The order of the levels of a sum of two powers

In the continuum in three dimensions, H = −∇² + V(r) (ħ = 1, mass ½), with V(r) = r − 1/r^(3/2). A level's label starts with its number of radial nodes plus one. In what order do the lowest levels come, and how short a proof does each step have?

Bounds are rounded outwards (lower ones down, upper ones up), and each staircase's heights away from the curve that it bounds, sometimes with an extra margin. Gaps between levels come from the printed numbers.

At a fixed energy ε, w = √r times the radial function obeys w″ = Qw in the variable ln r, with Q = (ℓ + ½)² + r²(V − ε). By Sturm's theorem its zeros count the sector's levels below ε, and raising Q can only remove zeros. So a staircase above Q can prove that one level is below ε, and a staircase below Q that the next is above. The table lists consecutive levels from a validated integration, with the running number of states, not counting spin. It then gives the uncertified kinetic energy, the gap to the next level, between the middles of their intervals and relative to the lower one's kinetic energy, a separating ε, and the fewest steps found for the two staircases, with at most 60 each and round radii.

level | E between | states | ⟨T⟩ | gap | ε | steps
1s | 0.924 and 0.925 | 1 | 2.25 | 89% | 2.3 | 5 + 3
1p | 2.934 and 2.935 | 4 | 1.37 | 28% | 3.1 | 17 + 27
2s | 3.311 and 3.312 | 5 | 1.93 | 35% | 3.8 | 14 + 8
1d | 3.986 and 3.987 | 10 | 1.56 | 37% | 4.2 | 12 + 10
2p | 4.557 and 4.558 | 13 | 1.81 | 17% | 4.77 | 23 + 16
1f | 4.8612 and 4.8613 | 20 | 1.78 | 3.7% | – | none found
3s | 4.9274 and 4.9275 | 21 | 2.24 | 22% | 5.2 | 35 + 16
2d | 5.412 and 5.413 | 26 | 1.99 | 12% | 5.53 | 35 + 11
1g | 5.645 and 5.646 | 35 | 2.01 | – | – | –

Three of these pairs of staircases are written out below. On a step of height ±k², let a be k times its length in ln r. Then y = w′/w becomes k(y + k tanh a)/(k + y tanh a) for +k², and k(y − k tan a)/(k + y tan a) for −k². A finite first step starts w at y = k, and the last step adds a zero if it's entered with y < −k. A wall is an infinitely high step, which starts w at zero or ends the count. Each row gives the radius where a step ends, its height (proved in interval arithmetic), a, the new y and the zeros so far. The proof itself uses unrounded a and y.

For 2s < 3.8, Q = 0.25 − √r − 3.8r² + r³, and a staircase above Q must give at least two zeros:
r | height | a | y | zeros
0.053 | 0.26 | – | 0.5099 | 0
0.18 | 0.01 | 0.1223 | 0.3222 | 0
0.31 | −0.29 | 0.2927 | 0.1355 | 0
0.44 | −0.64 | 0.2802 | −0.09033 | 0
0.59 | −1.06 | 0.3020 | −0.4226 | 0
0.78 | −1.63 | 0.3564 | −1.024 | 0
1.7 | −2.47 | 1.224 | 6.676 | 1
2.1 | −7.12 | 0.5638 | 1.932 | 1
3 | −8.68 | 1.051 | −1.498 | 1
3.4 | −6.21 | 0.3119 | −2.855 | 1
3.8 | −1.69 | 0.1446 | −4.475 | 1
4.4 | 9.77 | 0.4582 | −8.116 | 1
5.6 | 54.34 | 1.778 | 28.95 | 2
∞ | wall | – | – | 2

For 1d > 3.8, Q = 6.25 − √r − 3.8r² + r³, and a staircase below Q must give no zeros:
r | height | a | y | zeros
1.05 | 2.19 | – | 1.480 | 0
1.4 | 0.36 | 0.1726 | 1.113 | 0
1.7 | −1.13 | 0.2064 | 0.7304 | 0
2 | −2.37 | 0.2502 | 0.3006 | 0
3.4 | −3.48 | 0.9899 | −2.040 | 0
4 | −0.22 | 0.07623 | −3.109 | 0
4.9 | 7.44 | 0.5535 | −4.072 | 0
∞ | 30.44 | – | k ≈ 5.517 | 0

For 1d < 4.2, Q = 6.25 − √r − 4.2r² + r³, and a staircase above Q must give at least one zero:
r | height | a | y | zeros
0.98 | 6.26 | – | 2.502 | 0
1.35 | 2.17 | 0.4718 | 1.803 | 0
1.65 | −0.1 | 0.06346 | 1.309 | 0
1.9 | −1.97 | 0.1980 | 0.8653 | 0
2.15 | −3.43 | 0.2289 | 0.3912 | 0
2.45 | −4.69 | 0.2829 | −0.2264 | 0
3.2 | −5.77 | 0.6415 | −2.174 | 0
3.6 | −3.42 | 0.2178 | −3.491 | 0
4 | 1.06 | 0.1085 | −5.334 | 0
4.6 | 12.57 | 0.4955 | −11.96 | 0
6 | 68.61 | 2.201 | 9.482 | 1
∞ | wall | – | – | 1

For 2p > 4.2, Q = 2.25 − √r − 4.2r² + r³, and a staircase below Q must give at most one zero:
r | height | a | y | zeros
0.45 | 0.8 | – | 0.8944 | 0
0.65 | −0.1 | 0.1163 | 0.6445 | 0
0.85 | −1.1 | 0.2814 | 0.2899 | 0
1.05 | −2.3 | 0.3205 | −0.2007 | 0
1.3 | −3.8 | 0.4163 | −1.113 | 0
1.65 | −6 | 0.5840 | −3.905 | 0
3.8 | −10.5 | 2.703 | −1.525 | 1
4.3 | −5.5 | 0.2899 | −2.759 | 1
5 | 2 | 0.2133 | −4.173 | 1
∞ | 20 | – | k ≈ 4.472 | 1

For 2p < 4.77, Q = 2.25 − √r − 4.77r² + r³, and a staircase above Q must give at least two zeros:
r | height | a | y | zeros
0.33 | 2.3 | – | 1.517 | 0
0.52 | 1.2 | 0.4981 | 1.234 | 0
0.67 | 0.4 | 0.1603 | 1.019 | 0
0.79 | −0.4 | 0.1042 | 0.8152 | 0
0.9 | −1.1 | 0.1367 | 0.6061 | 0
1 | −1.8 | 0.1414 | 0.3901 | 0
1.1 | −2.5 | 0.1507 | 0.1446 | 0
1.2 | −3.2 | 0.1557 | −0.1344 | 0
1.3 | −3.9 | 0.1581 | −0.4541 | 0
1.4 | −4.7 | 0.1607 | −0.8338 | 0
1.55 | −5.5 | 0.2387 | −1.537 | 0
1.75 | −6.7 | 0.3141 | −2.947 | 0
2.5 | −8.3 | 1.028 | 11.12 | 1
2.8 | −13.5 | 0.4164 | 4.060 | 1
3.6 | −14.8 | 0.9668 | −0.5991 | 1
3.9 | −12.9 | 0.2875 | −1.747 | 1
4.2 | −9.8 | 0.2320 | −2.865 | 1
4.5 | −5.3 | 0.1588 | −4.038 | 1
4.8 | 0.8 | 0.05773 | −5.390 | 1
5.2 | 11.6 | 0.2726 | −7.744 | 1
5.7 | 30.1 | 0.5037 | −15.11 | 1
7.1 | 117.1 | 2.377 | 12.01 | 2
∞ | wall | – | – | 2

For 1f > 4.77, Q = 12.25 − √r − 4.77r² + r³, and a staircase below Q must give no zeros:
r | height | a | y | zeros
1.3 | 5.24 | – | 2.289 | 0
1.6 | 2.86 | 0.3512 | 1.963 | 0
1.8 | 1.28 | 0.1333 | 1.718 | 0
2 | −0.25 | 0.05268 | 1.432 | 0
2.2 | −1.68 | 0.1235 | 1.118 | 0
2.4 | −2.96 | 0.1497 | 0.7818 | 0
2.6 | −4.04 | 0.1609 | 0.4285 | 0
2.8 | −4.87 | 0.1635 | 0.06239 | 0
3.7 | −5.62 | 0.6607 | −1.745 | 0
4 | −4.33 | 0.1622 | −2.417 | 0
4.3 | −2.08 | 0.1043 | −3.114 | 0
4.6 | 1.48 | 0.08205 | −3.814 | 0
4.9 | 6.5 | 0.1611 | −4.475 | 0
5.3 | 13.15 | 0.2846 | −5.274 | 0
6.1 | 24.83 | 0.7005 | −6.282 | 0
∞ | 59.26 | – | k ≈ 7.698 | 0